H in a magnetic field of 2 and in a tube of radius 2, m = −1: a lower bound from the local energy, built term by term

An electron moves at distance r from a charge 1 fixed at the origin, and at distance ρ from the z axis. A magnetic field of strength 2 is parallel to z. In the symmetric gauge, and with spin left out, it adds 2²/8 times the squared distance from the axis, and 2/2 times the angular momentum about it. A hard wall confines it to ρ ≤ 2. E is the lowest level with angular momentum −1 about the z axis. In atomic units
  H = −∇²/2 + V, with V = −1/r − 1 + ρ²/2.
A large variational calculation gives E ≈ 0.76597 (computed). The task is to prove a lower bound without a basis set.

The configurations are 0 ≤ ρ ≤ r with ρ ≤ 2. The lowest state is unique and has no nodes beyond those that its symmetry forces, so it is χ times a function of r and ρ, where χ = x − iy. As ∇²χ = 0, ∇²(χf) = χΔf, where Δf = ∇²f + 2∇χ·∇f/χ. Then
  |∇r|² = 1, |∇ρ|² = 1, ∇r·∇ρ = ρ/r, Δr = 4/r, Δρ = 3/ρ.

The local energy of φ = χ exp(−S) is
  W = Hφ/φ = V + ΔS/2 − |∇S|²/2.
For any state ψ of this form, integration by parts gives ⟨ψ|H − W|ψ⟩ = ∫|∇ψ − ψ∇φ/φ|²/2 ≥ 0, so E ≥ inf W (Barta's inequality). Here S must be finite inside the region. It may have cusps, but no kink across a surface, which would add a delta function to W. W is concave in the coefficients of S, so optimizing them is a convex problem with one constraint for each configuration, and only a few constraints are active. Adding a multiple of f to S changes W at the rate Δf/2 − ∇S·∇f. It can raise the best bound by at most its coefficient times the sum of these rates, weighted by the active constraints' Lagrange multipliers. Limits are for ε → 0⁺. Where W diverges, the constraint is that its leading coefficient is not negative, and the rates are those of that coefficient. The rates use the printed coefficients. Multipliers and optimized values are only computed. The multipliers add up to 1, apart from those where W diverges, and negligible ones are left out. “Proved” means that W ≥ the bound, with its denominators cleared, was verified rigorously for all configurations by Bernstein subdivision. Proved bounds are rounded down, and the gaps and their percentages come from the bounds and E as printed.

Start with S = αr + β ln(4 − ρ²), for which
  W = (2α − 1)/r − α²/2 − 1 + ρ²/2 − 4β/(4 − ρ²) + 2αβρ²/(r(4 − ρ²)) − 2(β² + β)ρ²/(4 − ρ²)².
With β = −1 and α = 0.5, E ≥ −0.15 is proved, which leaves a gap of 0.92 to the computed E.
At the optimum, the active constraints are:
  (1) r = 1/ε, ρ = 0 (far away, along the axis): W → −α²/2 − β − 1, multiplier 0.94
  (2) r = 0.23, ρ = 0.23 (perpendicular to the axis): multiplier 0.06
  (3) r = 2, ρ = 2 − ε (at the wall, perpendicular to the axis): ε²W → −β²/2 − β/2, multiplier 2
Constraint (2) lies on r = ρ, where
  W = (2α − 1)/ρ − 1 + ρ²/2 − 4β/(4 − ρ²) − 2βρ²/(4 − ρ²)² − (α − 2βρ/(4 − ρ²))²/2.

Each new term comes from a scan of simple ones, with constants sized from the variational wave function. Every candidate in turn is added, with all the coefficients roughly optimized, and one is picked by how much of the gap it closes, with a penalty for a long Δf. The other candidates shown are sampled afterwards, favouring those that gain, but leaving out any that beat it or nearly tie. Pairs of the candidates shown are tried too, though some may be skipped. A pair is kept only if it looks clearly better than those tried that include the term picked and have no tiny coefficient. The search also tries dropping a term that it added earlier, or changing any constant in it. These tries are reported only when they are adopted.

Round 1. About 70 candidates are tried for a term γf, including these:
  f = ρ²/(r(5 + r)), Δf = 8/(r(5 + r)) − 6ρ²/(r³(5 + r)) − 6ρ²/(r²(5 + r)²) + 2ρ²/(r(5 + r)³).
  f = r², Δf = 10. It makes ε²W → −2γ² at r = 1/ε, ρ = 0, so γ = 0.
  f = rρ²/(0.5 + r), Δf = 8r/(0.5 + r) + 8ρ²/(r(0.5 + r)) − 10ρ²/(0.5 + r)² + 2rρ²/(0.5 + r)³.
  f = r²ρ²/(1 + r²), Δf = 8r²/(1 + r²) + 18ρ²/(1 + r²) − 26r²ρ²/(1 + r²)² + 8r⁴ρ²/(1 + r²)³.
  f = rρ²/(2 + r²), Δf = 8r/(2 + r²) + 8ρ²/(r(2 + r²)) − 22rρ²/(2 + r²)² + 8r³ρ²/(2 + r²)³.
With all the coefficients optimized again:
  f | rates at (1), (2), (3) | weighted sum | best γ | bound
  ρ²/(r(5 + r)) | 0, 0.61, 0 | 0.037 | 2.5 | −0.09
  rρ²/(0.5 + r) | 4, 1.9, 0 | 3.9 | 0.28 | 0.62
  r²ρ²/(1 + r²) | 4, 0.59, 0 | 3.8 | 0.25 | 0.50
  rρ²/(2 + r²) | 0, 0.82, 0 | 0.049 | no gain (meaning under about 1% of what is left to gain)
Keep rρ²/(0.5 + r), so that S = αr + β ln(4 − ρ²) + γrρ²/(0.5 + r).
With γ = 0.28, β = −0.8 and α = 0.63, E ≥ 0.607 is proved, which leaves a gap of 0.16.
At the optimum, the active constraints are:
  (1) r = 1.16, ρ = 0 (along the axis): W = −α²/2 + 50α/29 − β + 232γ/83 − 54/29, multiplier 0.64
  (2) r = 1.6, ρ = 1.6 (perpendicular to the axis): multiplier 0.36
Constraint (1) lies on ρ = 0, where
  W = (2α − 1)/r − α²/2 − β − 1 + 4γr/(0.5 + r).

Round 2. About 70 candidates are tried for a term δf, including these:
  f = ρ⁴, Δf = 24ρ².
  f = ρ²/(2 + r²), Δf = 8/(2 + r²) − 18ρ²/(2 + r²)² + 8r²ρ²/(2 + r²)³.
  f = ρ⁴/(1 + r)², Δf = 24ρ²/(1 + r)² − 24ρ⁴/(r(1 + r)³) + 6ρ⁴/(1 + r)⁴.
  f = rρ²/(5 + r²), Δf = 8r/(5 + r²) + 8ρ²/(r(5 + r²)) − 22rρ²/(5 + r²)² + 8r³ρ²/(5 + r²)³.
With all the coefficients optimized again:
  f | rates at (1), (2) | weighted sum | best δ | bound
  ρ⁴ | 0, −21 | −7.6 | −0.0091 | 0.673
  ρ²/(2 + r²) | 1.2, −0.93 | 0.43 | 0.083 | 0.649
  ρ⁴/(1 + r)² | 0, −3.1 | −1.1 | −0.091 | 0.687
  rρ²/(5 + r²) | 0.73, −1.5 | −0.073 | −0.49 | 0.645
Keep ρ⁴/(1 + r)², so that S = αr + β ln(4 − ρ²) + γrρ²/(0.5 + r) + δρ⁴/(1 + r)².
With δ = −0.09, γ = 0.27, β = −0.9 and α = 0.67, E ≥ 0.685 is proved, which leaves a gap of 0.081.
At the optimum, the active constraints are:
  (1) r = 1.08, ρ = 0.92 (at 58° to the axis): multiplier 0.87
  (2) r = 1.7, ρ = 1.7 (perpendicular to the axis): multiplier 0.13

Round 3. About 60 candidates are tried for a term ηf, including these:
  f = ρ²/(1 + ρ²), Δf = 8/(1 + ρ²)³.
  f = ρ⁴/r³, Δf = 24ρ²/r³ − 24ρ⁴/r⁵.
  f = rρ²/(5 + r), Δf = 8r/(5 + r) + 8ρ²/(r(5 + r)) − 10ρ²/(5 + r)² + 2rρ²/(5 + r)³.
  f = ρ⁴/(r³(0.5 + r)), Δf = 24ρ²/(r³(0.5 + r)) − 24ρ⁴/(r⁵(0.5 + r)) − 6ρ⁴/(r⁴(0.5 + r)²) + 2ρ⁴/(r³(0.5 + r)³).
  f = r²/(1 + r²), Δf = 2(5 + r²)/(1 + r²)³.
  f = ρ³/(0.5 + r)², Δf = 15ρ/(0.5 + r)² − 20ρ³/(r(0.5 + r)³) + 6ρ³/(0.5 + r)⁴.
With all the coefficients optimized again:
  f | rates at (1), (2) | weighted sum | best η | bound
  ρ²/(1 + ρ²) | −0.13, −0.84 | −0.22 | −0.069 | 0.701
  ρ⁴/r³ | 0.93, −4.1 | 0.28 | no gain
  rρ²/(5 + r) | 0.489, −3.07 | 0.026 | 0.12 | 0.690
  ρ⁴/(r³(0.5 + r)) | 0.42, −0.88 | 0.25 | no gain
  r²/(1 + r²) | −0.043, −0.78 | −0.14 | −0.29 | 0.724
  ρ³/(0.5 + r)² | 0.422, −2.97 | −0.019 | no gain
Keep r²/(1 + r²), so that S = αr + β ln(4 − ρ²) + γrρ²/(0.5 + r) + δρ⁴/(1 + r)² + ηr²/(1 + r²).
With η = −0.3, δ = −0.18, γ = 0.29, β = −0.916 and α = 0.824, E ≥ 0.723 is proved, which leaves a gap of 0.043.
At the optimum, the active constraints are:
  (1) r = 1.38, ρ = 1.05 (at 50° to the axis): multiplier 0.67
  (2) r = 0.67, ρ = 0.58 (at 60° to the axis): multiplier 0.21
  (3) r = 1.73, ρ = 1.73 (perpendicular to the axis): multiplier 0.1
  (4) r = 1/ε, ρ = 0 (far away, along the axis): W → −α²/2 − β + 4γ − 1, multiplier 0.02

Round 4. About 60 candidates are tried for a term ζf, including these:
  f = ρ⁴/(5 + r)³, Δf = 24ρ²/(5 + r)³ − 36ρ⁴/(r(5 + r)⁴) + 12ρ⁴/(5 + r)⁵.
  f = ρ⁴/(1 + r), Δf = 24ρ²/(1 + r) − 12ρ⁴/(r(1 + r)²) + 2ρ⁴/(1 + r)³.
  f = ρ³/(1 + r)², Δf = 15ρ/(1 + r)² − 20ρ³/(r(1 + r)³) + 6ρ³/(1 + r)⁴.
  f = ρ⁶, Δf = 48ρ⁴.
With all the coefficients optimized again:
  f | rates at (1), (2), (3), (4) | weighted sum | best ζ | bound
  ρ⁴/(5 + r)³ | 0.0174, 0.0153, −0.167, 0 | −0.0018 | −5.5 | 0.730
  ρ⁴/(1 + r) | 2.0, 1.6, −19, 0 | −0.22 | −0.042 | 0.729
  ρ³/(1 + r)² | 0.22, 0.73, −2.5, 0 | 0.051 | 0.046 | 0.725
  ρ⁶ | 17, 2.3, −200, 0 | −8.1 | −0.0016 | 0.732
Keep ρ⁶, so that S = αr + β ln(4 − ρ²) + γrρ²/(0.5 + r) + δρ⁴/(1 + r)² + ηr²/(1 + r²) + ζρ⁶.
With ζ = −0.0016, η = −0.26, δ = −0.14, γ = 0.262, β = −0.993 and α = 0.787, E ≥ 0.73 is proved, which leaves a gap of 0.036.

In all, S = 0.787r − 0.993 ln(4 − ρ²) + 0.262rρ²/(0.5 + r) − 0.14ρ⁴/(1 + r)² − 0.26r²/(1 + r²) − 0.0016ρ⁶
gives E ≥ 0.73. The gap is 3.9% of the first one. Optimized, all the terms give 0.732, and leaving out one that was added earlier would give:
  without rρ²/(0.5 + r): −0.13
  without ρ⁴/(1 + r)²: 0.657
  without r²/(1 + r²): 0.693